Weighted cluster bounds for the Hubbard model on the trellis lattice at n = 1

Spin-½ electrons move on an infinite two-dimensional lattice with sites A and B in each cell. Each cell's bonds, with the far end's cell offset in brackets, are of three types:
  α (legs): A–A(1,0), B–B(1,0), with t = 1
  β (rungs): A–B, with t = 1
  γ (between ladders): B–A(0,1), B–A(1,1), with t = 0.25
Each site has five bonds.

  H = −Σ_bonds t T_ij + Σ_sites U d_i,

with T_ij = Σ_σ (c†_iσ c_jσ + h.c.), n_i = n_i↑ + n_i↓ and d_i = n_i↑ n_i↓. Here U = 10. There is n = 1 electron per site, and e is the ground-state energy per site. How well do clusters of 2 to 8 sites, and stars, bound e from below?

Bounds are rounded outwards (lower ones down, upper ones up), and levels are rounded down unless marked “about”. Unless stated otherwise, gaps and percentages come from the printed numbers.

Single bonds. Sharing each site's terms equally among its bonds writes H − μ Σ n_i, with μ = 1, as a sum of two-site operators h.
  α, 2 per cell: h = −T_12 + 2(d_1 + d_2) − 0.2(n_1 + n_2). With N = 0 to 4 electrons the lowest levels are 0, −1.2, 0.6 − √5 ≥ −1.6361, 0.4 and 3.2.
  β, 1 per cell: the same h as α.
  γ, 2 per cell: h = −0.25 T_12 + 2(d_1 + d_2) − 0.2(n_1 + n_2). The levels are 0, −0.45, 0.6 − 0.5√5 ≥ −0.5181, 1.15 and 3.2.
A cell has ⟨Σ n_i⟩ = 2, so e ≥ [2 × (−1.6361) − 1.6361 + 2 × (−0.5181) + 1 × 2]/2 ≥ −1.9723.

Stars. Give each site its own terms, with μ = 5, and half of each of its bonds. Its neighbours then enter through a single orbital 2, with hopping ½√(Σt²).
  Σt² = 3 × 1² + 2 × 0.25², so h = −√0.78125 T_12 + 10 d_1 − 5 n_1, with lowest levels 0, −2.5 − 1.875√2 ≥ −5.1517, −2.5 − 1.25√6 ≥ −5.5619, −2.5 − 1.875√2 ≥ −5.1517 and 0 for N = 0 to 4.
So e ≥ [2 × (−5.5619) + 5 × 2]/2 = −0.5619.

Upper bounds come from trial states. Uncorrelated sites, filled at random so as to minimize just the on-site terms, have energy 0. A Hartree–Fock state in a doubled cell (local spins up to 0.47, hardly any net spin) gives e ≤ −0.2962. Separate strips holding 3/5 of the bonds, in matrix-product states of bond dimension 120, give e ≤ −0.3525. A gap is the distance from a lower bound to −0.3525, relative to the energy 0.3525 gained over the uncorrelated sites.

Anderson's clusters. Averaging a ground state over the lattice's symmetries keeps its energy and gives equivalent terms equal means. All sites are equivalent. So if a cluster operator h has the same total coefficient, for each type of term, as one cell of H − μ Σ n_i, then 2e − 2μ = ⟨h⟩, which is at least the lowest level λ of h over all sectors of particle number and Sᶻ. Each bound has its own best μ, and a cluster's means refer to a mixture of the lowest states of h with the right density. Several clusters (I, II, …) may share h, and then their λ add. In equal sharing, each of them counts once for every symmetric copy that it has per cell. The table gives the lower bound on e when each total is shared equally, and when the shares are optimized. Sites are named by position, so B10 is site B of cell (1,0).
row | sites | shape | bonds | largest sector | equal weights | optimized | gap | seconds
(a) | A00 B00 A10; B00 A01 A11 | path; triangle | 1α 1β; 1α 2γ | 9 | −1.1119 | −0.8951 | 154% | 0.2
(b) | A00 B00 B10 A11 | triangle, one dangling site | 1α 1β 2γ | 36 | −1.2268 | −0.8347 | 137% | 0.2
(c) | A00 B00 A10 B10 A11 | triangle, 4-ring | 2α 2β 2γ | 100 | −0.8713 | −0.7459 | 112% | 0.2
(d) | A00 B00 A01 B10 A11 | two triangles, one dangling site | 2α 1β 3γ | 100 | −1.0397 | −0.8248 | 134% | 0.4
(e) | A00 B00 A01 A10 B10 A11 | two triangles, 4-ring | 3α 2β 3γ | 400 | −0.7684 | −0.7395 | 110% | 0.9
(f) | B00 A01 B10 A11 B11 A21 | three triangles, one dangling site | 3α 1β 4γ | 400 | −0.8837 | −0.5155 | 46% | 0.7
(g) | A01 B01 B10 A11 B11 A21 B21 | triangle, two 4-rings | 4α 3β 2γ | 1225 | −0.5996 | −0.4589 | 30% | 2
(h) | B00 A01 A10 B10 A11 B20 A21 | four triangles, one dangling site | 4α 1β 5γ | 1225 | −0.8611 | −0.5147 | 46% | 4
(i) | A00 B00 A10 B10 A11 A20 B20 A21 | three triangles, two 4-rings | 5α 3β 4γ | 4900 | −0.5993 | −0.4405 | 25% | 10
(j) | B00 A01 A10 B10 A11 B11 B20 A21 | four triangles, two dangling sites | 4α 2β 5γ | 4900 | −0.7064 | −0.5094 | 45% | 11
With equal weights (b), (f), (h) and (j) each lose to some smaller cluster. Optimized, (f) with 6 sites beats every equal-weight row. At equal size, optimized (g) beats (h) despite having fewer bonds.

Number the sites as listed, from 1. Row (a) has bonds α 13, β 12 in I and α 23, γ 12 13 in II. Its optimized weights, at μ = 5.5, round to
  h on I = −1.55 T_13 − T_12 + 12.54 d_1 − 0.16 d_2 + 3.36 d_3 − 6.26 n_1 + 0.08 n_2 − 1.68 n_3.
  h on II = −0.45 T_23 − 0.5(T_12 + T_13)/2 + 0.01 d_1 + 4.25(d_2 + d_3)/2 − 0.06 n_1 − 3.08(n_2 + n_3)/2.
With 0, 1, 2, … electrons the lowest levels are about 0.00, −6.87, −9.236, −9.235, −9.235, −6.87, 0.02 on I; 0.00, −2.05, −3.555, −3.555, −3.556, −3.06, −2.02 on II. The proved minima give e ≥ [−9.2358 − 3.5560 + 5.5 × 2]/2 = −0.8959. A separate certificate, not shown, has less rounded coefficients, and its own minima over all particle numbers give −0.8951.

Row (e) has bonds α 14 25 36, β 12 45, γ 23 26 56. Its optimized weights, at μ = 5.49, round to
  h = −0.46 T_14 − 1.53 T_25 − 0.01 T_36 − 0.5 T_12 − 0.5 T_45 − 0.19 T_23 − 0.13 T_26 − 0.18 T_56 + 1.75 d_1 + 8.58 d_2 + 2.56 d_4 + 7.11 d_5 − 1.06 n_1 − 4.58 n_2 − 1.47 n_4 − 3.86 n_5 − 0.01 n_6.
The levels are about 0.00, −5.86, −9.73, −11.38, −12.452, −12.457, −12.461, −12.459, −12.457, −11.77, −10.50, −7.23, −1.96. The proved minimum gives e ≥ [−12.4615 + 5.49 × 2]/2 ≥ −0.7408. A separate certificate with less rounded coefficients gives −0.7395.

Row (f) has bonds α 13 24 46, β 45, γ 12 14 34 36. Its optimized weights, at μ = 5, round to
  h = −0.01 T_13 − 1.99(T_24 + T_46)/2 − T_45 − 0.07(T_12 + T_36)/2 − 0.43(T_14 + T_34)/2 + 0.05(d_1 + d_3)/2 + 2.16(d_2 + d_6)/2 + 16.75 d_4 + 1.04 d_5 − 0.03(n_1 + n_3)/2 − 1.1(n_2 + n_6)/2 − 8.38 n_4 − 0.49 n_5.
The levels are about 0.00, −8.75, −10.17, −10.62, −11.005, −11.027, −11.032, −11.026, −11.000, −10.59, −10.15, −8.74, 0.00. The proved minimum gives e ≥ [−11.0324 + 5 × 2]/2 = −0.5162. A separate certificate with less rounded coefficients gives −0.5155.

Row (g) has bonds α 14 25 46 57, β 12 45 67, γ 34 36. In its certificate, at μ = 5.23, h is the sum over rows of the coefficient times the average of the operators.
operators | equal share | mean at equal shares (uncertified) | optimized coefficient, rounded
T_ij on α bonds, total −2:
  T_14 | 1/4 | 0.85 | −0.69
  T_25 | 1/4 | 0.84 | −0.26
  T_46 | 1/4 | 0.82 | −0.77
  T_57 | 1/4 | 0.83 | −0.28
T_ij on β bonds, total −1:
  T_12 | 1/3 | 0.50 | −0.09
  T_45 | 1/3 | 0.22 | −0.79
  T_67 | 1/3 | 0.51 | −0.12
T_ij on γ bonds, total −0.5:
  T_34 | 1/2 | 0.17 | −0.37
  T_36 | 1/2 | 0.23 | −0.13
d_i, total 20:
  d_1 | 1/7 | 0.05 | 1.2
  d_2 | 1/7 | 0.05 | 0.25
  d_3 | 1/7 | 0.01 | 0
  d_4 | 1/7 | 0.07 | 11.61
  d_5 | 1/7 | 0.07 | 4.4
  d_6 | 1/7 | 0.05 | 2.02
  d_7 | 1/7 | 0.05 | 0.52
n_i, total −10.46:
  n_1 | 1/7 | 1.00 | −0.62
  n_2 | 1/7 | 1.00 | −0.22
  n_3 | 1/7 | 1.01 | −0.02
  n_4 | 1/7 | 1.00 | −5.91
  n_5 | 1/7 | 1.00 | −2.25
  n_6 | 1/7 | 1.00 | −1.17
  n_7 | 1/7 | 1.00 | −0.27
The levels are about 0.00, −6.29, −8.84, −10.11, −10.77, −11.13, −11.374, −11.378, −11.378, −11.30, −10.99, −10.40, −9.43, −7.00, −0.92. The proved minimum gives e ≥ [−11.3781 + 5.23 × 2]/2 ≥ −0.4591. A separate certificate with less rounded coefficients gives −0.4589. Equal weights let ⟨T_67⟩ exceed ⟨T_45⟩ by 0.29, and the optimum brings both to about 0.41.

Reweighting (g) gains 0.1407, or 57% of its gap at equal weights. By the unrounded bounds of separate runs, reweighting only d_i gives 16% of that gain, only T_ij gives 6% and only n_i gives 1%. Reweighting all but d_i gives 7%, all but T_ij gives 47% and all but n_i gives 26%.

The gap 0.1064 of (g) splits among the terms of H by the difference of their uncertified means:
term | coefficient per site | mean in the bound | in the best trial state | part of the gap
T_ij on α bonds | −1 | 0.6414 | 0.4386 | 0.2028
T_ij on β bonds | −0.5 | 0.4089 | 0.4411 | −0.0161
T_ij on γ bonds | −0.25 | 0.2668 | 0.0000 | 0.0667
d_i | 10 | 0.0454 | 0.0307 | −0.1470

Result: −0.4405 ≤ e ≤ −0.3525, a gap of 25%. The lower bound comes from row (i), by a separate certificate that is not shown. The best mean-field energy found, −0.2962, is too high by 0.0563 to 0.1443.